Symmetry sectors of hard-core bosons on a bow tie

The bonds ⟨ij⟩ are 1–2, 1–3, 2–3, 3–4, 3–5, 4–5. N bosons, at most one to a site, have H = Σ [V nᵢnⱼ + t(bᵢ†bⱼ + bⱼ†bᵢ)]. Enclose the lowest eigenvalue E₀, and find its symmetry, for
  (a) N = 2; t = 1; V = 2
  (b) N = 2; t = 3 on 1–2, 4–5 and 1 elsewhere; V = 2
  (c) N = 2; t = 2 on 1–2, 4–5 and 1 elsewhere; V = −4 on 1–2, 4–5 and 2 elsewhere
  (d) N = 2; t = 1; V = −1

Bounds are rounded outwards (lower ones down, upper ones up), and the distance from E₀ to the levels of any other sector is rounded down.

(a) Split the 10 states by their signs under the site swap (1 2)(4 5) and the site swap (1 4)(2 5). In a sector, the amplitudes of a few configurations fix the rest, and each row below gives Hψ at one of them.

Sector (+ +), on 11000, 10100, 10010, 10001: [[2, 2, 0, 0], [1, 3, 1, 1], [0, 2, 0, 2], [0, 2, 2, 0]]. Its characteristic polynomial is x⁴ − 5x³ − 4x² + 20x = x(x − 5)(x − 2)(x + 2). The lowest root is −2.

Sector (+ −), on 11000, 10100: [[2, 2], [1, 3]]. Each diagonal entry, less the sizes of the rest of its row, gives the start of a Gershgorin disc: 0, 2. So no level is below 0.

Sector (− +), on 10100, 10010: [[1, 1], [2, 0]]. Its polynomial is x² − x − 2 = (x − 2)(x + 1). The lowest root is −1.

Sector (− −), on 10100, 10001: [[1, 1], [2, 0]]. Its polynomial is that of (− +).

So E₀ = −2, in sector (+ +). Every level of the other sectors is at least 1.00 higher.

(b) Split the 10 states by their signs under the site swap (1 2)(4 5) and the site swap (1 4)(2 5).

Sector (+ +), on 11000, 10100, 10010, 10001: [[2, 2, 0, 0], [1, 5, 1, 1], [0, 2, 0, 6], [0, 2, 6, 0]]. Its polynomial is x⁴ − 7x³ − 32x² + 236x − 240 = (x − 4)(x + 6)(x² − 9x + 10). The factor x² − 9x + 10 first vanishes at 9/2 − √41/2 ≈ 1.30. The lowest root is −6.

Sector (+ −), on 11000, 10100: [[2, 2], [1, 5]]. Gershgorin's discs start at 0, 4. So no level is below 0.

Sector (− +), on 10100, 10010: [[−1, 1], [2, 0]]. Gershgorin's discs start at −2, −2. So no level is below −2.

Sector (− −), on 10100, 10001: [[−1, 1], [2, 0]]. Gershgorin's discs start at −2, −2. So no level is below −2.

So E₀ = −6, in sector (+ +). Every level of the other sectors is at least 4.00 higher.

(c) Split the 10 states by their signs under the site swap (1 2)(4 5) and the site swap (1 4)(2 5).

Sector (+ +), on 11000, 10100, 10010, 10001: [[−4, 2, 0, 0], [1, 4, 1, 1], [0, 2, 0, 4], [0, 2, 4, 0]]. Its polynomial is x⁴ − 38x² − 32x + 224 = (x + 4)(x³ − 4x² − 22x + 56). At x = −4.26 − u, x³ − 4x² − 22x + 56 is −(u³ + 16.78u² + 66.5228u + 0.179…), which has no zero for u ≥ 0, and at x = −4.25 it has the other sign, about 0.48. The factor x + 4 vanishes at −4. So the lowest root lies between −4.26 and −4.25.

Sector (+ −), on 11000, 10100: [[−4, 2], [1, 4]]. Its polynomial is x² − 18. The lowest root is −3√2 ≈ −4.2426.

Sector (− +), on 10100, 10010: [[0, 1], [2, 0]]. Gershgorin's discs start at −1, −2. So no level is below −2.

Sector (− −), on 10100, 10001: [[0, 1], [2, 0]]. Gershgorin's discs start at −1, −2. So no level is below −2.

So −4.26 ≤ E₀ ≤ −4.25, in sector (+ +).

(d) Split the 10 states by their signs under the site swap (1 2)(4 5) and the site swap (1 4)(2 5).

Sector (+ +), on 11000, 10100, 10010, 10001: [[−1, 2, 0, 0], [1, 0, 1, 1], [0, 2, 0, 2], [0, 2, 2, 0]]. Its polynomial is x⁴ + x³ − 10x² − 16x = x(x + 2)(x² − x − 8). The lowest root is 1/2 − √33/2 ≈ −2.3723.

Sector (+ −), on 11000, 10100: [[−1, 2], [1, 0]]. Its polynomial is x² + x − 2 = (x − 1)(x + 2). The lowest root is −2.

Sector (− +), on 10100, 10010: [[−2, 1], [2, 0]]. Its polynomial is x² + 2x − 2. The lowest root is −1 − √3 ≈ −2.7321.

Sector (− −), on 10100, 10001: [[−2, 1], [2, 0]]. Its polynomial is that of (− +).

So E₀ = −1 − √3 ≈ −2.7321, in sectors (− +) and (− −). Every level of the other sectors is at least 0.35 higher. A bound from the fully symmetric sector alone would have been false.